Certifying the spin gap of cyclooctatetraene in the Pariser–Parr–Pople model

The molecule is C₈H₈, with the SMILES C1=CC=CC=CC=C1. Its eight carbons, numbered in that order, have one π orbital each, and the eight bonds are 1–2–…–8 and 1–8. The Hamiltonian is H = −t Σ hᵢⱼ + U Σ nᵢ↑nᵢ↓ + Σ Vᵢⱼ(nᵢ − 1)(nⱼ − 1), where hᵢⱼ = Σσ (c†ᵢσ cⱼσ + h.c.) hops along a bond. Here t = 2.4 eV and U = 11.13 eV. The geometry is idealized as flat, with bonds of 1.4 Å and regular rings. The last sum has each pair of atoms once. At r Å apart, Vᵢⱼ is the Mataga–Nishimoto form U/(1 + Ur/14.4) rounded to 0.01 eV, which at the shortest distances gives 5.35 eV at 1.40 Å, 3.71 eV at 2.59 Å and 3.08 eV at 3.38 Å.

For eight π electrons in this finite lattice model, E(S) is the lowest energy with total spin S. Which spin lies lowest, and by how much?

Bounds are rounded outwards (lower ones down, upper ones up). Gaps and percentages come from the rounded numbers.

The Hückel levels are ±4.800, ±3.394 (twice) and 0 (twice) eV, so eight free electrons leave an open shell, with two in the two orbitals at 0 eV. That level is spanned by |1⟩ − |3⟩ + |5⟩ − |7⟩ and |2⟩ − |4⟩ + |6⟩ − |8⟩, which share no atom. Atoms 1, 3, 5 and 7 form one sublattice, against four in the other, so Ovchinnikov's rule suggests S = 0. The table has the first four of the five possible spins.

S | multiplets | free electrons | E(S) ≤ (numerical eigenvector)
0 | 1,764 | −23.18 | −14.369
1 | 2,352 | −23.18 | −13.729
2 | 720 | −16.39 | −9.843
3 | 63 | −9.60 | −5.241

The trial states suggest Δ = E(1) − E(0) ≈ 0.640 eV, but a positive lower bound on Δ needs a lower bound on E(1) above −14.369 eV. We minimize ⟨H⟩ over moments for which ⟨A†B⟩ is a positive semidefinite matrix, and verify the dual solution in interval arithmetic. The sector enters as ⟨A†Z⟩ = 0 for Z = Σnᵢ − 8 and the total Sᶻ − S and S⁺, which annihilate a multiplet's top state. Moments are averaged over particle–hole conjugation and the 16 permutations of the atoms that preserve H. Rung 0 draws A and B from 1, cᵢσ, nᵢ, nᵢ↑nᵢ↓, cᵢ↑cᵢ↓ and the spins Sᵢ, and each later rung adds a family, all together with adjoints, spin-rotated images and i ↔ j.

rung | added | moments | seconds | E(0) ≥ | E(1) ≥ | Δ ≥ | Δ ≤
0 | – | 19 and 30 | 0.2 | −23.177 | −23.177 | −8.808 | 9.448
1 | nᵢ↓cᵢ↑ on the 8 atoms | 23 and 38 | 0.2 | −17.307 | −16.288 | −1.919 | 3.578
2 | c†c and cc on all 28 pairs (the D, Q and G conditions) | 77 and 160 | 0.9 | −14.822 | −14.045 | 0.324 | 1.093
3 | Sᶻᵢcⱼ↑ + S⁻ᵢcⱼ↓ on the 8 bonds | 85 and 176 | 0.9 | −14.772 | −14.042 | 0.327 | 1.043
4 | nᵢcⱼ↑ on the 8 bonds | 98 and 203 | 1.1 | −14.712 | −14.035 | 0.334 | 0.983
5 | c†ⱼ↓cᵢ↑cᵢ↓ on the 8 bonds | 116 and 240 | 1.3 | −14.635 | −14.011 | 0.358 | 0.906
6 | Sᶻᵢcₖ↑ + S⁻ᵢcₖ↓ on the 8 pairs i, k two bonds apart | 138 and 288 | 1.8 | −14.604 | −14.003 | 0.366 | 0.875
7 | the spin-½ parts of c†cc, one factor per atom, on the 8 connected triples | 228 and 478 | 6.2 | −14.530 | −13.916 | 0.453 | 0.801

Rung 2 is the first to prove Δ > 0, and the last bracket is 54% as wide as the expected gap. For the other spins, rung 1 without the condition on S⁺ gives E(S) ≥ −12.147 eV for all S ≥ 2. So the ground state is a singlet, as the sublattice count suggested, and these bounds put every other spin at least 0.453 eV higher. Here the sectors are small enough for verified Cholesky factorizations of H − E. With the numerical eigenvectors they give −14.3696 ≤ E(0) ≤ −14.3695 eV and −13.7296 ≤ E(1) ≤ −13.7295 eV, so 0.6399 ≤ Δ ≤ 0.6401 eV. The differences of each rung's two lower bounds, 1.019, 0.777, 0.730, 0.677, 0.624, 0.601 and 0.614 eV from rung 1 on, are only estimates. At rung 7, a rotation-invariant mixture with only ⟨S²⟩ ≥ 2 has 228 moments and gives E(1) ≥ −14.170 eV, a loss of 0.254 eV. Keeping Sᶻ = 1 but dropping the condition on S⁺ gives −13.916 eV, with no loss at these digits.

Some uncertified moments at rung 7, beside the symmetry-averaged trial states', are:

moment | S = 0, optimum | S = 0, trial | S = 1, optimum | S = 1, trial
⟨Sᶻ₁⟩ | 0.000 | 0.000 | 0.125 | 0.125
⟨h₁₂⟩ | 1.083 | 1.084 | 1.077 | 1.082
electrons per orbital at −4.800 | 1.922 | 1.926 | 1.927 | 1.928
electrons per orbital at −3.394 | 1.880 | 1.879 | 1.867 | 1.873
electrons per orbital at 0.000 | 1.000 | 1.000 | 1.000 | 1.000
electrons per orbital at 3.394 | 0.120 | 0.121 | 0.133 | 0.126

For the plain Hubbard model on the same graph, in units of t, the first rungs give these lower bounds on Δ.

model | E(0) ≤ | E(1) ≤ | difference | rung 1 | rung 2 | rung 3 | rung 4 | rung 5 | rung 6 | rung 7
Hubbard, U = 1t | −7.952 | −7.901 | 0.051 | −0.034 | 0.035 | 0.035 | 0.035 | 0.039 | 0.041 | 0.044
Hubbard, U = 2t | −6.568 | −6.409 | 0.159 | −0.124 | 0.090 | 0.091 | 0.091 | 0.104 | 0.110 | 0.129
Hubbard, U = 4t | −4.603 | −4.299 | 0.304 | −0.305 | 0.089 | 0.097 | 0.100 | 0.140 | 0.152 | 0.201